Thermal magnetization of the spin-½ XY ferromagnet in a field on the diamond lattice at T = 10

The infinite diamond lattice has sites A and B in each cell (x,y,z). The bonds are A–B, A–B(−1,0,0), A–B(0,−1,0), A–B(0,0,−1) and their translates, where a bare letter means cell 0. Each site has Pauli matrices X, Y, Z, and H is the sum of −XᵢXⱼ − YᵢYⱼ over bonds and −3 Zᵢ over sites. Bound ⟨Z₁⟩, where spin 1 is on A, in any equilibrium state at temperature T = 10 that has all of H's symmetries.

Bounds are rounded outwards (lower ones down, upper ones up), unless marked "about". Gaps come from the printed numbers.

In equilibrium no local operator a can lower the free energy, which gives the energy–entropy balance ⟨a†[H,a]⟩/T ≥ ⟨a†a⟩ ln(⟨a†a⟩/⟨aa†⟩). The right side is convex, and so at least its tangent (1 + t)⟨a†a⟩ − c⟨aa†⟩ whenever c ≥ eᵗ.

Number the nearby sites 2 = B, 3 = B(−1,0,0), 4 = B(0,−1,0), 5 = B(0,0,−1), 6 = A(1,0,0), 7 = A(0,1,0), 8 = A(0,0,1). Then [H, X₁] = 2iZ₁Y₂ + 2iZ₁Y₃ + 2iZ₁Y₄ + 2iZ₁Y₅ − 6iY₁ and [H, Z₁] = 2iY₁X₂ − 2iX₁Y₂ + 2iY₁X₃ − 2iX₁Y₃ + 2iY₁X₄ − 2iX₁Y₄ + 2iY₁X₅ − 2iX₁Y₅, and so on. Symmetry, with complex conjugation, reduces the averages needed below to m₁ = ⟨Z₁⟩, m₂ = ⟨X₁X₂⟩, m₃ = ⟨Z₁Z₂⟩, m₄ = ⟨X₂X₃⟩, m₅ = ⟨X₁X₂Z₃⟩ and m₆ = ⟨Z₁X₂X₃⟩. Each inequality is scaled to whole numbers.

For a lower bound:
a = X₂ + iY₂ has ⟨a†a⟩ = 2 − 2m₁, ⟨aa†⟩ = 2 + 2m₁ and ⟨a†[H,a]⟩ = −12 + 12m₁ + 16m₂, and with t = −1/4, c = 11/14 gives −79 + 299m₁ + 112m₂ ≥ 0.
a = X₂ + iY₂ + Z₁X₂ + iZ₁Y₂ has ⟨a†a⟩ = 4 − 4m₃, ⟨aa†⟩ = 4 + 8m₁ + 4m₃ and ⟨a†[H,a]⟩ = −24 + 64m₂ + 24m₃, and with t = −1/4, c = 11/14 gives −79 + 220m₁ + 224m₂ + 299m₃ ≥ 0.
a = Z₂ + iX₁Y₂ − iY₁X₂ − Z₁ has ⟨a†a⟩ = 4 + 8m₂ − 4m₃, ⟨aa†⟩ = 4 − 8m₂ − 4m₃ and ⟨a†[H,a]⟩ = 16 + 80m₂ − 16m₃ + 48m₄, and with t = 1, c = 11/4 gives 23 − 150m₂ − 23m₃ + 24m₄ ≥ 0.
Added with weights 14, 1, 12, these make −909 + 4406m₁ − 8m₂ + 23m₃ + 288m₄ ≥ 0. As no m exceeds 1 in size, m₁ ≥ 295/2203, about 0.134.

For an upper bound:
a = Z₂ + Z₁ − Z₁Z₂ has ⟨a†a⟩ = 3 − 4m₁ + 2m₃, ⟨aa†⟩ = 3 − 4m₁ + 2m₃ and ⟨a†[H,a]⟩ = 48m₂ − 48m₅, and with t = 0, c = 1 gives m₂ − m₅ ≥ 0.
a = X₁X₂ + Y₁Y₂ + Z₁Z₂ has ⟨a†a⟩ = 3 − 4m₂ − 2m₃, ⟨aa†⟩ = 3 − 4m₂ − 2m₃ and ⟨a†[H,a]⟩ = 48m₂ − 48m₄, and with t = 0, c = 1 gives m₂ − m₄ ≥ 0.
a = X₂ − iY₂ + X₁ − iY₁ has ⟨a†a⟩ = 4 + 4m₁ + 4m₂, ⟨aa†⟩ = 4 − 4m₁ + 4m₂ and ⟨a†[H,a]⟩ = 24 + 16m₁ + 56m₂ − 8m₃ − 24m₆, and with t = 1/2, c = 5/3 gives 23 − 83m₁ + 47m₂ − 6m₃ − 18m₆ ≥ 0.
a = X₂ − iY₂ − X₁ + iY₁ has ⟨a†a⟩ = 4 + 4m₁ − 4m₂, ⟨aa†⟩ = 4 − 4m₁ − 4m₂ and ⟨a†[H,a]⟩ = 24 + 32m₁ + 8m₂ + 8m₃ + 24m₆, and with t = 1, c = 11/4 gives 27 − 79m₁ − 11m₂ + 4m₃ + 12m₆ ≥ 0.
a = X₂ − iY₂ − X₁Z₂ + iY₁Z₂ has ⟨a†a⟩ = 4 + 4m₁ + 4m₂, ⟨aa†⟩ = 4 − 4m₁ − 4m₂ and ⟨a†[H,a]⟩ = 32 + 32m₁ + 80m₂ + 24m₄ + 24m₅, and with t = 1, c = 11/4 gives 31 − 79m₁ − 55m₂ + 12m₄ + 12m₅ ≥ 0.
Added with weights 23, 23, 2, 3, 2, these make 189 − 561m₁ − 3m₂ + m₄ + m₅ ≥ 0. As no m exceeds 1 in size, m₁ ≤ 194/561, about 0.346.

Imposing this for every a on k connected sites, at 12 equally spaced t up to ±1.1, with stationarity and positive density matrices on k + 1 sites, is a semidefinite program. Gaps are relative to the last interval's midpoint, 0.279.
k | shapes of k sites | unknown averages | m₁ ≥ | m₁ ≤ | gap | time
1 | 1 | 3 | −0.057 | 0.430 | 175% | 0.09 s
2 | 1 | 8 | 0.227 | 0.320 | 33% | 0.1 s
3 | 1 | 45 | 0.245 | 0.313 | 24% | 1 s

At k = 3, the range is [−1.000, 1.000] without the balance inequalities, [0.245, 0.603] with only the negative t, [0.194, 0.313] with only the positive t, and [0.243, 0.319] with four t up to ±0.9. Leaving out stationarity changes neither end by as much as 0.001. At other temperatures, with the t spaced to suit, it is [0.072, 0.077] at T = 40, [0.138, 0.156] at T = 20, [0.344, 0.566] at T = 5 and [0.344, 0.823] at T = 5/2.